Consistent marginals for the spin-1 XYZ J₁–J₂ chain with single-ion anisotropy

Each site n ∈ ℤ has a spin Sₙ of length 1 (ħ = 1), and

H = Σₙ [−SˣₙSˣₙ₊₁ − 0.75 SʸₙSʸₙ₊₁ − 1.5 SᶻₙSᶻₙ₊₁ + 1.5 SˣₙSˣₙ₊₂ + 1.125 SʸₙSʸₙ₊₂ + 2.25 SᶻₙSᶻₙ₊₂ − (Sᶻₙ)²].

Bound the ground-state energy per site, e, by requiring a cluster's density matrix to look translation invariant.

Gaps and percentages come from the printed, rounded numbers.

On S₁S₂S₃, sharing each term equally among its copies gives

K = −(1/2) (Sˣ₁Sˣ₂ + Sˣ₂Sˣ₃) − (3/8) (Sʸ₁Sʸ₂ + Sʸ₂Sʸ₃) − (3/4) (Sᶻ₁Sᶻ₂ + Sᶻ₂Sᶻ₃) + (3/2) Sˣ₁Sˣ₃ + (9/8) Sʸ₁Sʸ₃ + (9/4) Sᶻ₁Sᶻ₃ − (1/3) [(Sᶻ₁)² + (Sᶻ₂)² + (Sᶻ₃)²],

whose translates add up to H. The sectors of K begin at −4.15921 for even parity of the number of steps down from all spins up and −3.828 for odd. So e ≥ −4.1593 (bounds are verified and rounded outwards). Averaged over translations, the true state has the same reduced density matrix (marginal) on S₁S₂ and S₂S₃, and minimizing ⟨K⟩ under that condition raises the bound to −4.0995. To see what matters, each row below requires one more operator to have the same mean on all its copies in the cluster. Each was picked for its gain and simplicity, from up to 13 tried at that step.

operator | copies' means in the previous optimal density matrix | e ≥ | part of the full gain so far
(Sᶻₙ)² | 0.81, 1.00, 0.81 | −4.1007 | 98%

The multipliers of these conditions add terms that cancel between translates. Rounded, they give the certificate

K′ = −0.5 Sˣ₁Sˣ₂ − 0.5 Sˣ₂Sˣ₃ − 0.375 Sʸ₁Sʸ₂ − 0.375 Sʸ₂Sʸ₃ − 0.75 Sᶻ₁Sᶻ₂ − 0.75 Sᶻ₂Sᶻ₃ + 1.5 Sˣ₁Sˣ₃ + 1.125 Sʸ₁Sʸ₃ + 2.25 Sᶻ₁Sᶻ₃ − 0.5 (Sᶻ₁)² − 0.5 (Sᶻ₃)².

The sectors of K′ begin at −4.100 for even parity and −4.1021 for odd. So e ≥ −4.1021. The last row's −4.1007 uses the multipliers before rounding, and the full −4.0995 uses all the conditions, in separate certificates.

Matrix-product states of bond dimension χ give e ≤ −3.372 (χ = 2), −3.469 (χ = 4), −3.473 (χ = 8) and −3.474 (χ = 16 to 32). The best product state found has −3.250, so the correlation energy is about 0.224. The table's three lower bounds impose no condition, equal means for the terms of H, and equal marginals. The gap from the third to −3.474 is given relative to the correlation energy.

cluster | states | no condition | terms of H | marginals | gap | time
S₁S₂S₃ | 27 | −4.1593 | −4.1007 | −4.0995 | 279% | 0.3 s
S₁…S₄ | 81 | −4.276 | −4.098 | −4.095 | 277% | 0.07 s
S₁…S₅ | 243 | −3.775 | −3.559 | −3.539 | 29% | 2 s

Hence −3.539 ≤ e ≤ −3.474. The lower bound comes from the marginals on S₁…S₅, by a separate certificate that is not printed. On S₁…S₅, operators outside H close 24% of the gap left at −3.559.

uncertified mean | optimum on 3 spins | on 5 | trial state
SˣₙSˣₙ₊₁ | 0.007 | 0.016 | 0.026
SʸₙSʸₙ₊₁ | 0.004 | 0.019 | 0.018
SᶻₙSᶻₙ₊₁ | 0.0001 | 0.001 | −0.001
SˣₙSˣₙ₊₂ | −0.540 | −0.269 | −0.163
SʸₙSʸₙ₊₂ | −0.514 | −0.185 | −0.154
SᶻₙSᶻₙ₊₂ | −0.830 | −0.877 | −0.919
(Sᶻₙ)² | 0.832 | 0.923 | 0.949

The optimum has entropy 1.48 bits on S₁S₂S₃ but 2.97 on S₁S₂, a drop that no translation-invariant state can have. On S₁…S₅ the drop is 0.90 bits.

With coefficient g on O = (Sᶻₙ)², equal marginals within S₁…S₄ and freshly optimized trial states with χ ≤ 16 give:

g | e ≥ | e ≤ | product state | gap | ⟨O⟩ at the optimum | in the trial state
−0.25 | −3.491 | −2.770 | −2.500 | 267% | 0.779 | 0.924
−0.5 | −3.688 | −3.003 | −2.750 | 271% | 0.797 | 0.935
−1 | −4.095 | −3.474 | −3.250 | 277% | 0.829 | 0.949
−1.5 | −4.516 | −3.951 | −3.750 | 281% | 0.855 | 0.959
−2 | −4.949 | −4.433 | −4.250 | 282% | 0.877 | 0.967